Free energy of a spin-5/2 Heisenberg cluster of four sites

Quantum spins a, b, c, d of size 5/2 have H = ΣJ S·S′ = a·b + a·c + a·d + b·c + c·d. With ħ and Boltzmann's constant 1, bound F = −T ln Z at T = 5.

Bounds are rounded outwards (lower ones down, upper ones up), and the gaps between them come from the printed numbers.

There are 6⁴ = 1296 states. With X = S(S + 1) = 35/4, the means mₙ of Hⁿ over them are m₁ = 0, m₂ = ΣJ²XX′/3 = (5×(35/4)²)/3 = 6125/48 and, with two triangles, abc and acd, m₃ = (2/3)ΣΠ(JX) − ΣJ³XX′/6 = (2/3)(2×42875/64) − (6125/16)/6 = 79625/96. Exact integer traces give the next ones as 36611575/768, 1703576875/2304.

Adding angular momenta, b·(a + c) ≥ −15 and (a·c + a·d + c·d) ≥ −51/4, so H ≥ −111/4. Parallel spins give the ceiling 125/4.

Z/1296 is the mean over the spectrum of φ(x) = exp(−(1/5)x), whose derivatives alternate in sign. A Gauss, Radau or Lobatto rule replaces the spectrum by a few weighted nodes with the same first K moments. It fixes none, one or both of those two ends as nodes, and the others are the roots of an orthogonal polynomial. By Hermite's remainder it overestimates Z if it has a node at −111/4, and otherwise underestimates it.
K = 2: Radau gives 0.14215 φ(−111/4) + 0.8578 φ(4.598) ≈ 36.57 + 0.34, so F ≥ −53.878.
   Radau gives (375/424) φ(−49/12) + (49/424) φ(125/4) ≈ 2.00142 + 0.00022, so F ≤ −39.305.
K = 3: Lobatto gives 0.06935 φ(−111/4) + 0.8549 φ(−147/284) + 0.07574 φ(125/4) ≈ 17.84 + 0.95 + 0.0001, so F ≥ −50.502.
   Gauss, from the roots of 48x² − 312x − 6125, gives 0.63825 φ(−8.5044) + 0.36175 φ(15.004) ≈ 3.497 + 0.018, so F ≤ −42.120.
K = 4: Radau, from the roots of 394960x² − 5280968x − 37919875, gives 0.030231 φ(−111/4) + 0.7228 φ(−5.176) + 0.2470 φ(18.55) ≈ 7.777 + 2.035 + 0.006, so F ≥ −47.257.
   Radau, from the roots of 2480x² + 8328x − 216629, gives 0.46155 φ(−11.175) + 0.4980 φ(7.817) + 0.04049 φ(125/4) ≈ 4.314 + 0.104 + 8×10⁻⁵, so F ≤ −43.263.
K = 5: Lobatto, from the roots of x² − 2.75266x − 90.5133, gives 0.015267 φ(−111/4) + 0.57448 φ(−8.2366) + 0.3783 φ(10.99) + 0.03194 φ(125/4) ≈ 3.927 + 2.983 + 0.042 + 6×10⁻⁵, so F ≥ −45.531.
   Gauss, from the roots of x³ − 12.451x² − 292.65x + 759.40, gives 0.31356 φ(−13.467) + 0.5644 φ(2.397) + 0.1220 φ(23.52) ≈ 4.635 + 0.349 + 0.001, so F ≤ −43.867.
K = 6: Radau, from the roots of x³ − 20.90228x² − 179.6565x + 1570.783, gives 0.008639 φ(−111/4) + 0.444442 φ(−10.4916) + 0.4607 φ(5.865) + 0.08621 φ(25.53) ≈ 2.222 + 3.623 + 0.143 + 0.001, so F ≥ −44.785.
   Radau, from the roots of x³ + 2.2336x² − 243.34x − 523.32, gives 0.193580 φ(−15.6476) + 0.558868 φ(−2.14897) + 0.2235 φ(15.56) + 0.02406 φ(125/4) ≈ 4.4258 + 0.8589 + 0.0099 + 5×10⁻⁵, so F ≤ −44.168.

Twenty traces took 0.6 s. Gaps are relative to −T ln 1296 − F, which is 8.49 at the last row's midpoint, and some odd K are skipped.
K | F ≥ | F ≤ | gap
6 | −44.785 | −44.168 | 7.3%
7 | −44.452 | −44.266 | 2.2%
8 | −44.369 | −44.311 | 0.68%
9 | −44.334 | −44.320 | 0.16%
10 | −44.3281 | −44.3246 | 0.041%
12 | −44.32564 | −44.32549 | 0.0018%
14 | −44.3255359 | −44.3255313 | 5.4×10⁻⁵%
For the lower bound at K = 6, the bond-by-bond floor −175/4 gives −46.377, and the floor −23.76 from a certified diagonalization gives −44.582.

The susceptibility has χT = tr M²e^(−H/T)/Z, with M = ΣSᶻ. The same rules bound that trace, on the spectrum weighted by M², and it is divided by the opposite bound on Z. The mean of M² over all states is ΣX/3 = 35/3, that of M²H is (2/9)ΣJXX′ = 6125/72, and higher powers of H give 483875/216, 5516175/128, 2693112275/2304. With K = 12:
T | F ≥ | F ≤ | χT ≥ | χT ≤
20 | −146.193 | −146.192 | 8.287 | 8.288
10 | −76.786 | −76.785 | 6.243 | 6.244
5 | −44.326 | −44.325 | 4.060 | 4.062
5/2 | −30.75 | −30.70 | 2.16 | 2.28
5/4 | −26.99 | −25.65 | 0.32 | 5.80